Rotational levels of ²⁷Al²⁸Si⁺ up to J = 80

For the ³Σ⁻ state of ²⁷Al²⁸Si⁺, with electron spin ignored, let ρ = r/(2.419 Å) > 0 be the scaled bond length and z = 1 − 1/ρ. At rotational quantum number J, in cm⁻¹,

H_J = 0.2097(−d²/dρ² + J(J + 1)/ρ²) + V, V = 136000z² − 290000z³ − 190000z⁴ − 5000z⁵ + 3500000z⁶.

The constant B = 0.2097 belongs to the reduced mass 13.735 u. V was fitted to CCSD(T)/def2-TZVPP energies from 2.16 to 3.02 Å (rms error 1 cm⁻¹ about its unrounded minimum) and made to keep a single well outside that range; the rounded numbers define H_J.

Bound the lowest eigenvalue E(J) for J ≤ 80, and the rotational constant B₀ = 0.2097⟨1/ρ²⟩ of the J = 0 state. All claims are about this model, not about experiment.

Bounds, including the coefficients of linear ones, the range of B₀'s percentage change and any figure marked "at least", are rounded outwards (lower ones down, upper ones up). Gaps and percentages come from the printed numbers.

By Sturm's theorem V ≥ 60000z² for all z < 1. The right side is Kratzer's potential, 60000/ρ² − 120000/ρ + 60000. Its 1/ρ² term joins the centrifugal one, leaving a Coulomb problem at any J. With g = 60000/0.2097 = 286123.033 and n = ½ + √(g + (J + ½)²),

E(J) ≥ 60000·(1 − g/n²).

At J = 0, n = 535.404929 and E ≥ 112.0; at J = 80, n = 541.428168 and E ≥ 1437.1. The curve 59500z², also under V and with its own g = 283738.674, gives a lower bound β on the next level when n is raised by 1.

Trial functions ρ^p exp(−bρ) have rational moments. For J = 0 take p = 799.6 and b = 797, so that (1599.2 − k)⟨zᵏ⁺¹⟩ = (5.2 − 2k)⟨zᵏ⟩ + k⟨zᵏ⁻¹⟩ and ⟨z⟩ = 0.00325, ⟨z²⟩ = 0.00063221, ⟨z³⟩ = 4.547×10⁻⁶, ⟨z⁴⟩ = 1.19×10⁻⁶, ⟨z⁵⟩ = 9.32×10⁻⁹ and ⟨z⁶⟩ = 3.69×10⁻⁹. The kinetic energy is 0.2097·797²/1598.2 = 83.346 and ⟨V⟩ = 85.981 − 1.319 − 0.225 − 5×10⁻⁵ + 0.013. The sum ε, rounded up below, is an upper bound, and with the variance σ² Temple's lower bound is ε − σ²/(β − ε).

J | Kratzer's bound | p | b | ε | σ² | β | Temple's bound
0 | 112.0 | 799.6 | 797 | 167.80 | 123 | 333.7 | 167.05
20 | 199.7 | 798.1 | 795 | 255.30 | 124 | 420.9 | 254.54
40 | 453.0 | 794.65 | 790 | 508.80 | 125 | 672.8 | 508.03
60 | 867.7 | 787.2 | 780 | 926.35 | 128 | 1085.1 | 925.53
80 | 1437.1 | 775.6 | 765 | 1504.68 | 133 | 1651.1 | 1503.76

At J = 80 the gap between the bounds, relative to the rotational energy 1337, is 5.1% with Kratzer's curve (200 ms) and 0.069% with Temple's (70 ms, given β). Mixing in the powers ρ^(p−2) to ρ^(p+2) gives [1504.5288, 1504.5312], or 0.00018% (3 ms, given β, p and b), and with ρ^(p−4) to ρ^(p+4) the gap is 6.7×10⁻⁷% (5 ms). Those nine functions give 167.672662 ≤ E(0) ≤ 167.672667, 255.168877 ≤ E(20) ≤ 255.168882, 508.664448 ≤ E(40) ≤ 508.664455, 926.211680 ≤ E(60) ≤ 926.211688 and 1504.530976 ≤ E(80) ≤ 1504.530985.

H_J is linear in λ = J(J + 1), so E is a minimum of linear functions and concave in λ. It lies above the chord from λ = 0 to 6480, and below the line given by the J = 0 trial function, whose ⟨1/ρ²⟩ is 1594²/(1599.2·1598.2). For all 81 values of J at once,

167.672 + 0.206305λ ≤ E(J) ≤ 167.8 + 0.208469λ.

At J = 40 (λ = 1640) this reads 506.0122 ≤ E ≤ 509.68916. The chord loses 2.7 there, against 56 for Kratzer's curve.

B₀ is the slope at λ = 0, so it lies between the slopes of the chords on either side. The operator is just as well defined for the unphysical λ = ±¼. Thirteen functions give E ≥ 167.620550928 at λ = −¼, E ≤ 167.672666567 at 0 and E ≥ 167.724782153 at ¼, so 0.20846234 ≤ B₀ ≤ 0.20846256. Zero-point motion thus changes the rotational constant of ²⁷Al²⁸Si⁺ by −0.5903% to −0.5901%. Dunham's first-order estimate, with ω = 2√(0.2097·136000) and a₁ = −290000/136000 − 2, is B + 3B²(1 + a₁)/ω = 0.2084765, too high by at least 1.3×10⁻⁵.

Concavity also makes the rigid rotor E(0) + B₀λ an upper bound. Its certified excess, beside the usual centrifugal estimate (0.2097²/136000)λ², is:

J | excess | estimate
20 | [0.05796, 0.05807] | 0.057037
40 | [0.88644, 0.88682] | 0.8697
60 | [4.43313, 4.43396] | 4.331
80 | [13.9776, 13.9791] | 13.577

At J = 80 the estimate is too low by at least 0.40.

Gaps and ratios use the printed bounds unless stated. Intermediate decimals and uncertified values are each rounded from full precision.